A Delsarte–Yudin test of orthogonal simplices with 4, 4 and 6 vertices as a ground state of exp(−4r²) on S¹⁰

N = 14 classical particles lie on the unit sphere in ℝ¹¹, and r is the chord between two. The energy E sums exp(−4r²) over all 91 pairs, and E₀ is its minimum. The candidate is the vertices of regular simplices of 4, 4 and 6 points, centred at 0 in mutually orthogonal subspaces.

Bounds are rounded outwards (lower ones down, upper ones up). Unlike other decimals, differences from a bound (also as percentages) use its printed value.

The simplices contain 12 pairs with inner product −1/3 and 15 pairs with inner product −1/5, and the other 64 pairs are orthogonal.

With t = x·y = 1 − r²/2, a pair has f(t) = exp(8t − 8). The zonal polynomials of S¹⁰ are P₁ = t, P₂ = (11t² − 1)/10, P₃ = (13t³ − 3t)/10, P₄ = (65t⁴ − 26t² + 1)/40, P₅ = (17t⁵ − 10t³ + t)/8, … Decimals are calculated from unrounded values, and then rounded.
t | partners n (mean) | f | P₂ | P₃ | P₄ | P₅
−1/3 | 12/7 | 2.3309×10⁻⁵ | 1/45 | 7/135 | −11/405 | −1/243
−1/5 | 15/7 | 6.7729×10⁻⁵ | −7/125 | 31/625 | 1/625 | −49/3125
0 | 64/7 | 0.00033546 | −1/10 | 0 | 1/40 | 0
So E/N = ½ Σ n f = 0.0016261. The candidate's structure factors S_k = 1 + Σ n P_k are S₁ = 0, S₂ = 2/525, S₃ = 9412/7875, S₄ = 28006/23625, S₅ = 339968/354375, so it's a 1-design. Any configuration's S_k are sums of squares, and for h = Σ c_k P_k,
2E/N = 14c₀ − h(1) + Σ n (f − h) + Σ_(k≥1) c_k S_k.
A bound needs h ≤ f and c₁, c₂, … ≥ 0.

Interpolating f at its own −1/3, −1/3, −1/5, −1/5, 0, 0 gives Newton coefficients 2.3309×10⁻⁵, 0.00018647, 0.0011001, 0.003488, 0.011308, 0.024105, and h = 0.0020722 + 0.01045 P₁ + 0.023063 P₂ + 0.030615 P₃ + 0.022781 P₄ + 0.011343 P₅. It proves E₀/N ≥ −0.03566, and misses the candidate by (c₂S₂ + c₃S₃ + c₄S₄ + c₅S₅)/2 ≈ 0.0373.

In an ideal 2-design, the 13 partners would have Σt = −1, Σt² = 3/11. Radau quadrature puts them at −1 and the root of 33t + 2, with weights 0.23, 12.77. The divided differences of f at −1, −2/33, −2/33 are
order 0: 1.1254×10⁻⁷, 0.00020657, 0.00020657
order 1: 0.00021978, 0.0016526
order 2: 0.0015253
Newton's products expand as
t + 1 = 1 + P₁
(t + 1)(t + 2/33) = 5/33 + (35/33) P₁ + (10/11) P₂
So h = 0.00045099 + 0.0018375 P₁ + 0.0013866 P₂. The slack f − h = (t + 1)(t + 2/33)² f⁽³⁾(ξ)/6 is nonnegative, like every derivative of f. Hence E₀/N ≥ (14c₀ − h(1))/2 ≈ (14 × 0.00045099 − 0.0036751)/2, and
0.001319 ≤ E₀/N ≤ 0.001627.

These bounds differ by 0.000308, which is 19% of the upper bound. Of the slack, 43.0% comes from t = −1/3, 21.6% from t = −1/5, 34.5% from t = 0 and 0.9% from S₂. The candidate is not a ground state: numerical descent reaches a verified E/N ≤ 0.001498, which is below the candidate's E/N by 0.000128, or 42% of the gap. So 0.001319 ≤ E₀/N ≤ 0.001498.

Lower degrees give 0.00117 (degree 1, contacts at −0.077).